Sums of squares for a spin-½ chain with XIX, YYZ, X and Z terms

Each site n ∈ ℤ has a spin ½, with Pauli matrices Xₙ, Yₙ, Zₙ, and

H = Σₙ [−XₙXₙ₊₂ + YₙYₙ₊₁Zₙ₊₂ − Xₙ + 0.25 Zₙ].

Bound the ground-state energy per site, e, by writing H as a constant plus squares.

Bounds are rounded outwards (lower ones down, upper ones up). Gaps come from the printed numbers.

Term by term, e ≥ −3.25. Anticommuting terms do better, with a term shared among its translates where that helps: (−X₁X₃ + 0.25Z₁)² = 1.0625 and ((1/3)Y₁Y₂Z₃ + (1/3)Y₂Y₃Z₄ + (1/3)Y₃Y₄Z₅ − X₃)² = 4/3, so e ≥ −√1.0625 − √(4/3) ≥ −2.186.

A square A†A has a nonnegative mean, and a Pauli string's lies in [−1, 1]. Write ≃ for equality once summed over translates.
A = 10 − 6X₃ + Z₃ − 4X₁X₃ + 2Y₂Y₃Z₄ + 2Y₃Y₄Z₅ has A†A = 161 + 48X₁ − 120X₃ + 20Z₃ − 80X₁X₃ + 40Y₂Y₃Z₄ + 40Y₃Y₄Z₅ ≃ 161 − 72X₁ + 20Z₁ − 80X₁X₃ + 80Y₁Y₂Z₃.
The summand of H is then ≃ 0.0125 A†A − 2.0125 − 0.1 X₁, so e ≥ −2.0125 − 0.1 = −2.1125.

Matrix-product states of bond dimension χ give e ≤ −2.046 (χ = 2) and −2.0807 (χ = 4 to 32). The best product state found has −2.0104, which puts the correlation energy at about 0.0703. Gaps to −2.0807 below are fractions of that.

A semidefinite program finds the best squares built from all strings, of limited length, in a window of sites, with leftover terms of H bounded by their size:

most factors | most sites spanned | window | strings | e ≥ | gap | time
1 | 1 | 4 | 13 | −3.011 | 13× | 0.02 s
1 | 1 | 12 | 37 | −3.011 | 13× | 0.04 s
2 | 2 | 4 | 40 | −2.133 | 74% | 0.04 s
2 | 2 | 10 | 112 | −2.093 | 17% | 0.5 s
2 | 3 | 6 | 100 | −2.0830 | 3.3% | 0.3 s
3 | 3 | 4 | 112 | −2.112 | 45% | 0.2 s
3 | 3 | 6 | 208 | −2.0824 | 2.4% | 3 s
2 | 3 | 10 | 184 | −2.0820 | 1.8% | 2 s

So −2.0820 ≤ e ≤ −2.0807. The lower bound comes from the row (2, 3, 10), by a separate certificate that is not printed. The row (2, 3, 6) falls from −2.0830 to −2.0901 when the squares may not use Yₙ anywhere, −2.0881 without Zₙ, −2.0853 without YₙZₙ₊₁, −2.0846 without YₙYₙ₊₁, −2.0842 without ZₙYₙ₊₁, −2.0834 without XₙZₙ₊₂, −2.0833 without ZₙXₙ₊₂ and −2.0832 without YₙXₙ₊₂. Other strings, which it uses no more than these, were not tested.

uncertified mean | best row's optimum | trial state
XₙXₙ₊₂ | 0.953 | 0.954
YₙYₙ₊₁Zₙ₊₂ | −0.143 | −0.138
Xₙ | 0.964 | 0.967
Zₙ | −0.086 | −0.085